Bottom of the lowest band, from local energies, in an orthorhombic lattice with space group Pnna

A particle in the infinite continuum has H = −∇² + V, where

V = 0.8 C₁ − 0.8 C₂ + 0.8 C₃
C₁ = sin x sin z
C₂ = cos y cos z
C₃ = cos x sin y sin z

The coordinates are the phases bᵢ·r of the cell's reciprocal basis, so ∇² = ∂x² + 1.5∂y² + 0.5∂z², with energies in units of ħ²b₁²/2m. Reciprocal vectors G = (h, j, l) have integer entries, and |G|² = h² + 1.5j² + 0.5l². Bound the least energy E₀, which is measured from V's mean.

Bounds are rounded outwards (lower ones down, upper ones up). Percentages come from the printed numbers.

Term by term V ≥ −(0.8×1 + 0.8×1 + 0.8×1) = −2.4, and subdividing the cell proves V ≥ v = −1.14. To improve on E₀ ≥ −1.14, write H = (∇ + ∇S)†·(∇ + ∇S) + ε, with S real and periodic. Here ε = V + ∇²S − |∇S|² is the local energy of exp(−S). The first term is nonnegative and annihilates exp(−S), so min ε ≤ E₀ ≤ max ε (Barta).

Build S from C₁, C₂ and C₃. Each symmetrized wave C below has −∇²C = tC, so its coefficient in ∇Cᵢ·∇Cⱼ is that in CᵢCⱼ times (tᵢ + tⱼ − t)/2.

wave | t | size at most
C₁ | 1.5 | 1
C₂ | 2 | 1
C₃ | 3 | 1
C₄ = cos 2z | 2 | 1
C₅ = cos 2x | 4 | 1
C₆ = sin x cos y sin 2z | 4.5 | 1
C₇ = sin 2x sin y | 5.5 | 1
C₈ = cos 2x cos 2z | 6 | 1
C₉ = cos 2y | 6 | 1
C₁₀ = sin 2x sin y cos 2z | 7.5 | 1
C₁₁ = cos 2y cos 2z | 8 | 1
C₁₂ = cos x sin 2y sin 2z | 9 | 1
C₁₃ = cos 2x cos 2y | 10 | 1
C₁₄ = cos 2x cos 2y cos 2z | 12 | 1

C₁² = 1/4 − (1/4) C₄ − (1/4) C₅ + (1/4) C₈, so |∇C₁|² = 3/8 − (1/8) C₄ + (1/8) C₅ − (3/8) C₈
C₁C₂ = (1/2) C₆, so ∇C₁·∇C₂ = −(1/4) C₆
C₁C₃ = (1/4) C₇ − (1/4) C₁₀, so ∇C₁·∇C₃ = −(1/8) C₇ + (3/8) C₁₀
C₂² = 1/4 + (1/4) C₄ + (1/4) C₉ + (1/4) C₁₁, so |∇C₂|² = 1/2 + (1/4) C₄ − (1/4) C₉ − (1/2) C₁₁
C₂C₃ = (1/4) C₁₂, so ∇C₂·∇C₃ = −(1/2) C₁₂
C₃² = 1/8 − (1/8) C₄ + (1/8) C₅ − (1/8) C₈ − (1/8) C₉ + (1/8) C₁₁ − (1/8) C₁₃ + (1/8) C₁₄, so |∇C₃|² = 3/8 − (1/4) C₄ + (1/8) C₅ − (1/8) C₁₁ + (1/4) C₁₃ − (3/8) C₁₄

For S = s₁C₁ + s₂C₂ + s₃C₃, ε has mean −0.375 s₁² − 0.5 s₂² − 0.375 s₃², and its terms include C₁ times 0.8 − 1.5 s₁, C₂ times −0.8 − 2 s₂ and C₃ times 0.8 − 3 s₃.

The coefficients 8/15, −0.4 and 4/15 would make ∇²S cancel V. Tuned for a term-by-term estimate, S = 0.52 C₁ − 0.4 C₂ + 0.26 C₃ gives
ε = −0.20675 + 0.02 C₁ + 0.02 C₃ + 0.0107 C₄ − 0.04225 C₅ − 0.104 C₆ + 0.0338 C₇ + 0.1014 C₈ + 0.04 C₉ − 0.1014 C₁₀ + 0.08845 C₁₁ − 0.104 C₁₂ − 0.0169 C₁₃ + 0.02535 C₁₄.
The waves add up to at most 0.7083 in size, so E₀ ≥ −0.916.

Tuned for the true minimum, S = 0.39 C₁ − 0.32 C₂ + 0.22 C₃ gives
ε = −0.1263875 + 0.215 C₁ − 0.16 C₂ + 0.14 C₃ + 0.0055125 C₄ − 0.0250625 C₅ − 0.0624 C₆ + 0.02145 C₇ + 0.0570375 C₈ + 0.0256 C₉ − 0.06435 C₁₀ + 0.05725 C₁₁ − 0.0704 C₁₂ − 0.0121 C₁₃ + 0.01815 C₁₄.
Subdivision proves −0.339 ≤ ε ≤ 0.27 everywhere.

Since min ε is concave in S, it can be maximized numerically, and then proved by subdivision. The listed waves join S in order of their terms' sizes in the last ε above. The shortfall is measured from the upper end of −0.19849 ≤ E₀ ≤ −0.19848, which Ritz's method and a Schur complement give in 554 fully symmetric functions (the ground state is positive, so it has that symmetry).

waves in S | rounded coefficients of C₁, C₂, C₃ | E₀ ≥ | relative shortfall | time
C₁, C₂ and C₃ | 0.39, −0.32, 0.22 | −0.339 | 71% | 0.3 s
+ C₁₀, C₁₂ | 0.39, −0.32, 0.21 | −0.338 | 70% (little gain) | 0.5 s
+ C₆, C₈, C₁₁ | 0.48, −0.35, 0.25 | −0.261 | 31% | 0.8 s
+ C₄, C₅, C₇, C₉, C₁₃, C₁₄ | 0.49, −0.37, 0.25 | −0.221 | 11% | 0.8 s
+ 14 more from the previous row's ε | 0.51, −0.38, 0.26 | −0.2055 | 3.5% | 1.1 s

The dual of the first row minimizes the energy over densities subject only to the uncertainty relation ⟨−∇²⟩ ≥ (9/16) ⟨C₁⟩²/⟨3/8 − (1/8) C₄ + (1/8) C₅ − (3/8) C₈⟩ and those for other mixtures of C₁, C₂ and C₃. These means are uncertified:

mean of | relaxed density | ground state
C₁ | −0.40 | −0.23
C₂ | 0.13 | 0.17
C₃ | −0.15 | −0.06
−∇² | 0.21 | 0.17

Second-order perturbation theory gives −0.8²×(1/4)/1.5 − 0.8²×(1/4)/2 − 0.8²×(1/8)/3 ≈ −0.2133, which is provably too low, by about 7.5% of |E₀|.